Two-electron density-matrix bounds for hydrazoic acid (HNNN) with N2–N3 at 1.6 Å, (8e, 7o)

The model geometry is planar Cs, with these bond lengths in Å: N1–N2 1.23; N2–N3 1.13; N1–H 0.99. Angles: N1–N2–N3 180°, H–N1–N2 116°. From there N2–N3 is set to 1.6 Å, the pieces moving rigidly. H is the Coulomb Hamiltonian of 8 electrons in the 7 natural orbitals of a ¹A′ CASSCF/cc-pVDZ solution, with 7 inner orbitals (7 a′) kept full. This finite model is defined by its integrals in double precision, and its lower bounds say nothing about the continuum.

Orbitals (Cs labels; main atomic weights):
1 (a″): π(N–N); N2 2p 58%, N1 2p 32%
2 (a′): σ(N2–N3); N3 2p 33%, N2 2p 32%, N2 2s 28%
3 (a″): nonbonding π; N3 2p 69%, N1 2p 29%
4 (a′): in-plane π(N2–N3); N3 2p 49%, N2 2p 44%
5 (a′): in-plane π*(N2–N3); N3 2p 50%, N2 2p 41%
6 (a″): π*(N–N); N2 2p 42%, N1 2p 38%
7 (a′): σ*(N2–N3); N3 2p 65%, N2 2s 17%

The determinant Φ with occupations |2222000⟩ lies at −163.6108 hartree. E is H's lowest singlet eigenvalue, in millihartree (mEh) from there, and −E will be called the correlation energy. How closely does each positivity condition bound E, and what does it forbid?

Energy bounds are rounded outwards (lower ones down, upper ones up). The gaps and percentages that follow come from the printed numbers, and are rounded down where marked ≥.

⟨H⟩ is linear in the one- and two-electron density matrices (the moments), so its minimum under conditions that every state obeys is a lower bound, here certified in interval arithmetic. The minimizing moments are called the optimum. With annihilators a, occupations n = a†a and their total N, ⟨B†B⟩ ≥ 0 for any linear combination B of monomials aa (D), a†a† (Q) or a†a (G). For aaa (T1) or a†aa (T2), the three-electron terms cancel in ⟨B†B + BB†⟩ ≥ 0. The moments are spin-invariant, and obey the sum rules ⟨X(N − 8)⟩ = ⟨XS_z⟩ = 0 for X = 1 or a†a. So the 8 electrons form 10 singlet and 18 triplet pairs, and the 6 holes 6 and 9. The 353 distinct moments fill blocks of these sizes.
operators | A′ | A″
D, Q, spin 0 | 16 | 12
D, Q, spin 1 | 9 | 12
G, spin 0 | 25 | 24
G, spin 1 | 25 | 24
T1, spin 1/2 | 56 | 56
T1, spin 3/2 | 16 | 19
T2, spin 1/2 | 172 | 171
T2, spin 3/2 | 72 | 75

H couples Φ by V = 194 mEh to a function with occupations |2220200⟩ that lies Δ = 361 above it, so those two alone reach about Δ/2 − √(V² + Δ²/4) = −84. Full CI (254 ¹A′ functions) gives a state Ψ with the leading weights |2222000⟩ 0.797, |2220200⟩ 0.065, |2202020⟩ 0.027, |2211110⟩ 0.022, |2121101⟩ 0.018, |0222020⟩ 0.010 and occupations 1.950, 1.934, 1.883, 1.786, 0.216, 0.162, 0.068. Ψ proves E ≤ −221.73 and is numerically exact, so a lower bound's gap to that is its own slack. Among cheaper upper bounds, CISD (49 functions) gives −186, CISDT (131 functions) gives −196 and CISDTQ (218 functions) gives −218.4.

In the ladder, Pauli caps each spin orbital at one electron. An eigenvalue is the least value of a condition's mean square over B with coefficients of norm 1, and the last column has those below −10⁻⁵ of the next two conditions, at each optimum.
conditions | E ≥ | gap | gap over −E | seconds | eigenvalues
D | −3693 | 3471.27 | 1566% | 0.04 | Q −3.0, G −12
D+Pauli | −3281 | 3059.27 | 1380% | 0.04 | Q −1.0, G −4.7
DQ | −1417 | 1195.27 | 539% | 0.05 | G −1.8, T1 −0.46
DG | −276.4 | 54.67 | 25% | 0.06 | Q −0.13, T1 −0.11
DQG | −247.9 | 26.17 | 12% | 0.08 | T1 −0.025, T2 −0.037
DQG+T1 | −236.97 | 15.24 | 6.9% | 0.2 | T2 −0.013
DQG+T2 | −225.35 | 3.62 | 1.6% | 1.1 | T1 −0.00025
DQG+T1+T2 | −225.34 | 3.61 | 1.6% | 1.2 | –

D alone lets orbital 1 [π(N–N)] hold 3.46 electrons, and Pauli closes 12% of the D gap.

The D+Pauli optimum violates Q, for example on orbital 1 [π(N–N)]. For B = a†₁↑a†₁↓, B†B = (1−n₁↑)(1−n₁↓) = 1 − n₁↑ − n₁↓ + n₁↑n₁↓ has the mean 0.013 in Ψ, but −0.700 in that optimum. In all, Q closes 61% of the D+Pauli gap. Imposing this inequality alone gives E ≥ −3259, or 1.2% of the gain from Q.

The DQ optimum violates G, for example on orbitals 3 [nonbonding π], 6 [π*(N–N)] and 7 [σ*(N2–N3)]. Take B₁ = a†₃↑a₇↓ and B₂ = a†₆↑a₇↓.
rounded mean of | Ψ | DQ
B₁†B₁ = (1−n₃↑)n₇↓ = n₇↓ − n₃↑n₇↓ | 0.008 | 0.085
B₂†B₂ = (1−n₆↑)n₇↓ = n₇↓ − n₆↑n₇↓ | 0.023 | 0.001
B₁†B₂ = −n₇↓a†₆↑a₃↑ | −0.001 | 0.159
In the last column the cross term's size exceeds the Cauchy–Schwarz limit √(0.085×0.001) = 0.009. For B = B₁ − B₂, ⟨B†B⟩ = 0.085 + 0.001 − 2×0.159 = −0.232, against 0.033 in Ψ. In all, G closes 98% of the DQ gap. Imposing this 2×2 block alone gives E ≥ −1415, or 0.2% of the gain from G. All of G on these 3 orbitals gives E ≥ −1409, or 0.7% of that gain.

The DG optimum violates Q, for example on orbitals 1 [π(N–N)], 3 [nonbonding π] and 6 [π*(N–N)]. Take B₁ = a†₆↑a†₆↓, B₂ = a†₃↑a†₃↓ and B₃ = a†₁↑a†₁↓.
rounded mean of | Ψ | DG
B₁†B₁ = (1−n₆↑)(1−n₆↓) = 1 − n₆↑ − n₆↓ + n₆↑n₆↓ | 0.893 | 0.866
B₂†B₂ = (1−n₃↑)(1−n₃↓) = 1 − n₃↑ − n₃↓ + n₃↑n₃↓ | 0.038 | 0.035
B₃†B₃ = (1−n₁↑)(1−n₁↓) = 1 − n₁↑ − n₁↓ + n₁↑n₁↓ | 0.013 | 0.030
B₁†B₂ = a₆↓a₆↑a†₃↑a†₃↓ = a†₃↑a†₃↓a₆↓a₆↑ | −0.168 | −0.216
B₁†B₃ = a₆↓a₆↑a†₁↑a†₁↓ = a†₁↑a†₁↓a₆↓a₆↑ | −0.104 | −0.190
B₂†B₃ = a₃↓a₃↑a†₁↑a†₁↓ = a†₁↑a†₁↓a₃↓a₃↑ | 0.019 | −0.007
For B = B₁ + 2B₂ + 2B₃, the last column gives ⟨B†B⟩ = 0.866 + 4×0.035 + 4×0.030 − 4×0.216 − 4×0.190 − 8×0.007 = −0.554, against 0.161 in Ψ. In all, Q closes 52% of the DG gap. Imposing this 3×3 block alone gives E ≥ −273.8, or 9.1% of the gain from Q. All of Q on these 3 orbitals gives E ≥ −265.3, or 39% of that gain.

The DQG optimum violates T1, for example on orbitals 1 [π(N–N)], 3 [nonbonding π] and 6 [π*(N–N)]. For B = a₆↑a₃↑a₁↑ (braces are anticommutators), {B†, B} = n₁↑n₃↑n₆↑ + (1−n₁↑)(1−n₃↑)(1−n₆↑) = 1 − n₁↑ − n₃↑ − n₆↑ + n₁↑n₃↑ + n₁↑n₆↑ + n₃↑n₆↑ has the mean 0.005 in Ψ, but −0.009 in that optimum. In all, T1 closes 42% of the DQG gap. Imposing this inequality alone gives E ≥ −247.3, or 5.5% of the gain from T1. All of T1 on these 3 orbitals gives E ≥ −247.1, or 7.3% of that gain.

The DQG optimum violates T2, for example on orbitals 1 [π(N–N)], 3 [nonbonding π], 4 [in-plane π(N2–N3)], 5 [in-plane π*(N2–N3)] and 6 [π*(N–N)]. Take B₁ = a†₅↓a₃↑a₁↑ and B₂ = a†₄↓a₆↑a₁↑.
rounded mean of | Ψ | DQG
{B₁†, B₁} = n₁↑n₃↑(1−n₅↓) + (1−n₁↑)(1−n₃↑)n₅↓ = n₅↓ + n₁↑n₃↑ − n₁↑n₅↓ − n₃↑n₅↓ | 0.832 | 0.797
{B₂†, B₂} = n₁↑(1−n₄↓)n₆↑ + (1−n₁↑)n₄↓(1−n₆↑) | 0.017 | 0.011
{B₁†, B₂} = [n₁↑ + (1−n₁↑)]a†₃↑a†₄↓a₆↑a₅↓ = a†₃↑a†₄↓a₆↑a₅↓ | −0.087 | −0.120
In the last column the cross term's size exceeds the Cauchy–Schwarz limit √(0.797×0.011) = 0.094. For B = B₁ + 5B₂, ⟨B†B + BB†⟩ = 0.797 + 25×0.011 − 10×0.120 = −0.128, against 0.387 in Ψ. In all, T2 closes 86% of the DQG gap. Imposing this 2×2 block alone gains next to nothing. All of T2 on these 5 orbitals gives E ≥ −242.7, or 23% of the gain from T2.

The DQG+T1 optimum violates T2, for example on orbitals 4 [in-plane π(N2–N3)], 5 [in-plane π*(N2–N3)], 6 [π*(N–N)] and 7 [σ*(N2–N3)]. Take B₁ = a†₄↓a₅↑a₄↑, B₂ = a†₆↓a₆↑a₅↑ and B₃ = a†₇↓a₇↑a₅↑.
rounded mean of | Ψ | DQG+T1
{B₁†, B₁} = n₄↑(1−n₄↓)n₅↑ + (1−n₄↑)n₄↓(1−n₅↑) = n₄↓ − n₄↑n₄↓ + n₄↑n₅↑ − n₄↓n₅↑ | 0.0102 | 0.0124
{B₂†, B₂} = n₅↑n₆↑(1−n₆↓) + (1−n₅↑)(1−n₆↑)n₆↓ | 0.0153 | 0.0095
{B₃†, B₃} = n₅↑n₇↑(1−n₇↓) + (1−n₅↑)(1−n₇↑)n₇↓ | 0.0135 | 0.0083
{B₁†, B₂} = −[n₅↑ + (1−n₅↑)]a†₄↑a†₆↓a₆↑a₄↓ = −a†₄↑a†₆↓a₆↑a₄↓ | −0.0050 | −0.0104
{B₁†, B₃} = −[n₅↑ + (1−n₅↑)]a†₄↑a†₇↓a₇↑a₄↓ = −a†₄↑a†₇↓a₇↑a₄↓ | −0.0029 | −0.0066
{B₂†, B₃} = [n₅↑ + (1−n₅↑)]a†₆↑a†₇↓a₇↑a₆↓ = a†₆↑a†₇↓a₇↑a₆↓ | −0.0046 | −0.0057
For B = B₁ + B₂ + B₃, the last column gives ⟨B†B + BB†⟩ = 0.0124 + 0.0095 + 0.0083 − 2×0.0104 − 2×0.0066 − 2×0.0057 = −0.0152, against 0.0140 in Ψ. In all, T2 closes 76% of the DQG+T1 gap. Imposing this 3×3 block alone gives E ≥ −236.71, or 2.2% of the gain from T2. All of T2 on these 4 orbitals gives E ≥ −236.69, or 2.4% of that gain.

The optima's moments, here and above, are uncertified. In this selection, n with no arrow counts both spins, and S is an orbital's spin.
rounded mean of | Ψ | DQG+T1+T2 | DQG+T1 | DQG | DQ
n₁ | 1.950 | 1.948 | 1.941 | 1.928 | 1.774
n₂ | 1.934 | 1.930 | 1.928 | 1.921 | 1.440
n₃ | 1.883 | 1.869 | 1.843 | 1.833 | 1.340
n₄ | 1.786 | 1.782 | 1.765 | 1.757 | 1.305
n₅ | 0.216 | 0.221 | 0.258 | 0.299 | 0.701
n₆ | 0.162 | 0.176 | 0.181 | 0.168 | 0.759
n₇ | 0.068 | 0.073 | 0.084 | 0.094 | 0.682
a†₅↑a†₅↓a₄↓a₄↑ | −0.255 | −0.253 | −0.264 | −0.261 | −0.456
a†₆↑a†₆↓a₃↓a₃↑ | −0.168 | −0.171 | −0.181 | −0.182 | −0.136
a†₆↑a†₆↓a₁↓a₁↑ | −0.104 | −0.103 | −0.119 | −0.123 | −0.139
S₄·S₅ | −0.025 | −0.024 | −0.030 | −0.016 | −0.001
S₂·S₇ | −0.022 | −0.021 | −0.022 | −0.021 | −0.047

So −225.34 ≤ E ≤ −221.73. CISD provably holds at least 186/247.9 ≥ 75.0% of the correlation energy by DQG, and 186/225.34 ≥ 82.5% by DQG+T1+T2.